Be³⁺ in an anisotropic trap, odd in z: a lower bound from the local energy, built term by term

An electron moves at distance r from a charge 4 fixed at the origin, and at distance ρ from the z axis. A harmonic trap centred on the origin has frequency 8 along z and 30 across. E is the lowest level with angular momentum 0 about the z axis that is odd in z. In atomic units
  H = −∇²/2 + V, with V = −4/r + 450ρ² + 32z².
A large variational calculation gives E ≈ 30.5828 (computed). The task is to prove a lower bound without a basis set.

The configurations are 0 ≤ ρ ≤ r, and V = −4/r + 32r² + 418ρ². The lowest state is unique and has no nodes beyond those that its symmetry forces, so it is χ times a function of r and ρ, where χ = z. As ∇²χ = 0, ∇²(χf) = χΔf, where Δf = ∇²f + 2∇χ·∇f/χ. Then
  |∇r|² = 1, |∇ρ|² = 1, ∇r·∇ρ = ρ/r, Δr = 4/r, Δρ = 1/ρ.

The local energy of φ = χ exp(−S) is
  W = Hφ/φ = V + ΔS/2 − |∇S|²/2.
For any state ψ of this form, integration by parts gives ⟨ψ|H − W|ψ⟩ = ∫|∇ψ − ψ∇φ/φ|²/2 ≥ 0, so E ≥ inf W (Barta's inequality). Here S must be finite inside the region. It may have cusps, but no kink across a surface, which would add a delta function to W. W is concave in the coefficients of S, so optimizing them is a convex problem with one constraint for each configuration, and only a few constraints are active. Adding a multiple of f to S changes W at the rate Δf/2 − ∇S·∇f. It can raise the best bound by at most its coefficient times the sum of these rates, weighted by the active constraints' Lagrange multipliers. Limits are for ε → 0⁺. Where W diverges, the constraint is that its leading coefficient is not negative, and the rates are those of that coefficient. The rates use the printed coefficients. Multipliers and optimized values are only computed. The multipliers add up to 1, apart from those where W diverges, and negligible ones are left out. “Proved” means that W ≥ the bound, with its denominators cleared, was verified rigorously for all configurations by Bernstein subdivision. Proved bounds are rounded down, and the gaps and their percentages come from the bounds and E as printed.

Start with S = αr, for which
  W = 2(α − 2)/r − α²/2 + 32r² + 418ρ².
With α = 5, E ≥ 7 is proved, which leaves a gap of 24 to the computed E.
At the optimum, the active constraint is:
  (1) r = 0.43, ρ = 0 (along the axis): W = −α²/2 + 200α/43 − 90986/26875, multiplier 1
Constraint (1) lies on ρ = 0, where
  W = 2(α − 2)/r − α²/2 + 32r².

Each new term comes from a scan of simple ones, with constants sized from the variational wave function. Every candidate in turn is added, with all the coefficients roughly optimized, and one is picked by how much of the gap it closes, with a penalty for a long Δf. The other candidates shown are sampled afterwards, favouring those that gain, but leaving out any that beat it or nearly tie. Pairs of the candidates shown are tried too, though some may be skipped. A pair is kept only if it looks clearly better than those tried that include the term picked and have no tiny coefficient. The search also tries dropping a term that it added earlier, or changing any constant in it. These tries are reported only when they are adopted.

Round 1. About 70 candidates are tried for a term βf, including these:
  f = rρ²/(0.2 + r²), Δf = 4r/(0.2 + r²) + 8ρ²/(r(0.2 + r²)) − 22rρ²/(0.2 + r²)² + 8r³ρ²/(0.2 + r²)³.
  f = rρ²/(0.1 + r), Δf = 4r/(0.1 + r) + 8ρ²/(r(0.1 + r)) − 10ρ²/(0.1 + r)² + 2rρ²/(0.1 + r)³.
  f = r²/(0.2 + r²), Δf = 50(1 + r²)/(1 + 5r²)³.
  f = ρ²/(1 + r), Δf = 4/(1 + r) − 8ρ²/(r(1 + r)²) + 2ρ²/(1 + r)³.
With all the coefficients optimized again:
  f | rate at (1) | best β | bound
  rρ²/(0.2 + r²) | 2.2 | 8.4 | 25.7
  rρ²/(0.1 + r) | 1.6 | 12 | 26.6
  r²/(0.2 + r²) | −1.6 | −2.3 | 9.9
  ρ²/(1 + r) | 1.4 | 11 | 22.8
Keep rρ²/(0.1 + r), so that S = αr + βrρ²/(0.1 + r).
With β = 12.4 and α = 4, E ≥ 26.6 is proved, which leaves a gap of 4.0.
At the optimum, the active constraints are:
  (1) r = 0.34, ρ = 0 (along the axis): W = −α²/2 + 100α/17 + 17β/11 − 85696/10625, multiplier 0.76
  (2) r = 0.35, ρ = 0.35 (perpendicular to the axis): multiplier 0.24
Constraint (2) lies on r = ρ, where
  W = 2(α − 2)/ρ + 450ρ² + 6βρ/(0.1 + ρ) − 5βρ²/(0.1 + ρ)² + βρ³/(0.1 + ρ)³ − (α + 3βρ²/(0.1 + ρ) − βρ³/(0.1 + ρ)²)²/2.

Round 2. About 70 candidates are tried for a term γf, including these:
  f = (r² − ρ²)²/(1 + r)³, Δf = 4(5r + r² + 9ρ² − r³ + 6rρ²)(r² − ρ²)/(r(1 + r)⁵).
  f = ρ²/(0.1 + r), Δf = 4/(0.1 + r) − 8ρ²/(r(0.1 + r)²) + 2ρ²/(0.1 + r)³.
  f = rρ²/(0.3 + r), Δf = 4r/(0.3 + r) + 8ρ²/(r(0.3 + r)) − 10ρ²/(0.3 + r)² + 2rρ²/(0.3 + r)³.
  f = ρ², Δf = 4.
  f = ln(1 + r), Δf = 4/(r(1 + r)) − 1/(1 + r)².
  f = (r² − ρ²)/(0.05 + r²), Δf = 6/(0.05 + r²) − 18r²/(0.05 + r²)² + 18ρ²/(0.05 + r²)² + 8r⁴/(0.05 + r²)³ − 8r²ρ²/(0.05 + r²)³.
  f = r²/(1 + r), Δf = 10/(1 + r) − 8r/(1 + r)² + 2r²/(1 + r)³.
With all the coefficients optimized again:
  f | rates at (1), (2) | weighted sum | best γ | bound
  (r² − ρ²)²/(1 + r)³ | 0.068, 0 | 0.052 | 16 | 27.4
  ρ²/(0.1 + r) | 4.5, −12 | 0.54 | no gain (meaning under about 1% of what is left to gain)
  rρ²/(0.3 + r) | 1.06, −3.40 | −0.010 | no gain
  ρ² | 2, −6.05 | 0.068 | no gain
  ln(1 + r) | 1.13, −4.56 | −0.24 | −9.0 | 28.6
  (r² − ρ²)/(0.05 + r²) | −13, 17 | −5.8 | −0.094 | 26.9
  r²/(1 + r) | 1.2, −2.2 | 0.38 | 5.1 | 28.4
Keep ln(1 + r), so that S = αr + βrρ²/(0.1 + r) + γ ln(1 + r).
With γ = −9, β = 11.7 and α = 11.1, E ≥ 28.58 is proved, which leaves a gap of 2.0.
At the optimum, the active constraints are:
  (1) r = 0.39, ρ = 0 (along the axis): multiplier 0.84
  (2) r = 0.46, ρ = 0.46 (perpendicular to the axis): multiplier 0.14
  (3) r = 0.05, ρ = 0 (along the axis): multiplier 0.02

Round 3. Try other constants in the term rρ²/(0.1 + r), written as rρ²/(k + r):
  k = 0.02: 28.70
  k = 0.05: 28.96
  k = 0.3: 25.76
  k = 0.5: 23.27
Keep k = 0.05, so that S = αr + βrρ²/(0.05 + r) + γ ln(1 + r).
With γ = −8.5, β = 10.87 and α = 10.55, E ≥ 28.91 is proved, which leaves a gap of 1.7.
At the optimum, the active constraints are:
  (1) r = 0.41, ρ = 0 (along the axis): multiplier 0.74
  (2) r = 0.35, ρ = 0.35 (perpendicular to the axis): multiplier 0.25
  (3) r = 0.02, ρ = 0 (along the axis): multiplier 0.01

Round 4. About 60 candidates are tried for a term δf, including these:
  f = r²/(0.5 + r²), Δf = 4(5 + 2r²)/(1 + 2r²)³.
  f = ρ⁴/r², Δf = 16ρ²/r² − 18ρ⁴/r⁴.
  f = ρ⁴/(0.05 + r²), Δf = 16ρ²/(0.05 + r²) − 26ρ⁴/(0.05 + r²)² + 8r²ρ⁴/(0.05 + r²)³.
  f = (r² − ρ²)²/(0.1 + r)³, Δf = 20000(r + 2r² + 18ρ² − 20r³ + 120rρ²)(r² − ρ²)/(r(1 + 10r)⁵).
  f = ρ⁴/(0.1 + r)³, Δf = 16ρ²/(0.1 + r)³ − 36ρ⁴/(r(0.1 + r)⁴) + 12ρ⁴/(0.1 + r)⁵.
  f = (r² − ρ²)/(0.3 + r), Δf = 6/(0.3 + r) − 8r/(0.3 + r)² + 8ρ²/(r(0.3 + r)²) + 2r²/(0.3 + r)³ − 2ρ²/(0.3 + r)³.
  f = ln(0.1 + ρ²), Δf = 40/(1 + 10ρ²)².
With all the coefficients optimized again:
  f | rates at (1), (2), (3) | weighted sum | best δ | bound
  r²/(0.5 + r²) | 0.32, −4.8, 9.8 | −0.87 | −1.2 | 29.85
  ρ⁴/r² | 0, −8.9, 0 | −2.2 | −0.22 | 29.44
  ρ⁴/(0.05 + r²) | 0, −6.7, 0 | −1.7 | −0.29 | 29.44
  (r² − ρ²)²/(0.1 + r)³ | −4.5, 0, 1.6 | −3.3 | −0.16 | 29.45
  ρ⁴/(0.1 + r)³ | 0, −12, 0 | −3 | −0.17 | 29.45
  (r² − ρ²)/(0.3 + r) | −2.3, 4.6, 8.3 | −0.47 | −0.33 | 29.02
  ln(0.1 + ρ²) | 20, −32, 20 | 7 | 0.070 | 29.29
Keep r²/(0.5 + r²), so that S = αr + βrρ²/(0.05 + r) + γ ln(1 + r) + δr²/(0.5 + r²).
With δ = −1.2, γ = −12.9, β = 10.74 and α = 15, E ≥ 29.82 is proved, which leaves a gap of 0.76.
At the optimum, the active constraints are:
  (1) r = 0.23, ρ = 0 (along the axis): multiplier 0.4297
  (2) r = 0.57, ρ = 0 (along the axis): multiplier 0.36
  (3) r = 0.38, ρ = 0.38 (perpendicular to the axis): multiplier 0.21
  (4) r = 0.05, ρ = 0 (along the axis): multiplier 0.0003

Round 5. About 60 candidates are tried for a term ηf, including these:
  f = ρ⁴/r².
  f = ρ²/(r(0.1 + r)), Δf = 4/(r(0.1 + r)) − 6ρ²/(r³(0.1 + r)) − 6ρ²/(r²(0.1 + r)²) + 2ρ²/(r(0.1 + r)³).
  f = ln(0.05 + r²), Δf = 10/(0.05 + r²) − 4r²/(0.05 + r²)².
  f = (r² − ρ²)²/(0.1 + r)³.
  f = ρ²/(0.05 + r²), Δf = 4/(0.05 + r²) − 18ρ²/(0.05 + r²)² + 8r²ρ²/(0.05 + r²)³.
  f = ln(0.05 + r² − ρ²), Δf = 6/(0.05 + r² − ρ²) − 4r²/(0.05 + r² − ρ²)² + 4ρ²/(0.05 + r² − ρ²)².
  f = rρ²/(0.3 + r).
With all the coefficients optimized again:
  f | rates at (1), (2), (3), (4) | weighted sum | best η | bound
  ρ⁴/r² | 0, 0, −10, 0 | −2.1 | −0.27 | 30.33
  ρ²/(r(0.1 + r)) | 26, 5.2, −20, 270 | 8.9 | 0.020 | 29.96
  ln(0.05 + r²) | 22.5, −8.86, −29.6, 88.7 | 0.29 | no gain
  (r² − ρ²)²/(0.1 + r)³ | −1.8, −6.2, 0, 3.2 | −3.0 | −0.16 | 30.26
  ρ²/(0.05 + r²) | 19, 5.3, −25, 38 | 4.8 | 0.024 | 29.92
  ln(0.05 + r² − ρ²) | 3.0, −14, 60, 51 | 8.9 | 0.018 | 29.94
  rρ²/(0.3 + r) | 0.868, 1.31, −4.35, 0.286 | −0.069 | −0.68 | 29.87
Keep ρ⁴/r², so that S = αr + βrρ²/(0.05 + r) + γ ln(1 + r) + δr²/(0.5 + r²) + ηρ⁴/r².
With η = −0.26, δ = −1.4, γ = −13.4, β = 11.04 and α = 15.56, E ≥ 30.31 is proved, which leaves a gap of 0.27.

In all, S = 15.56r + 11.04rρ²/(0.05 + r) − 13.4 ln(1 + r) − 1.4r²/(0.5 + r²) − 0.26ρ⁴/r²
gives E ≥ 30.31. The gap is 1.2% of the first one. Optimized, all the terms give 30.33, and leaving out one that was added earlier would give:
  without rρ²/(0.05 + r): 10.7
  without ln(1 + r): 27.7
  without r²/(0.5 + r²): 29.44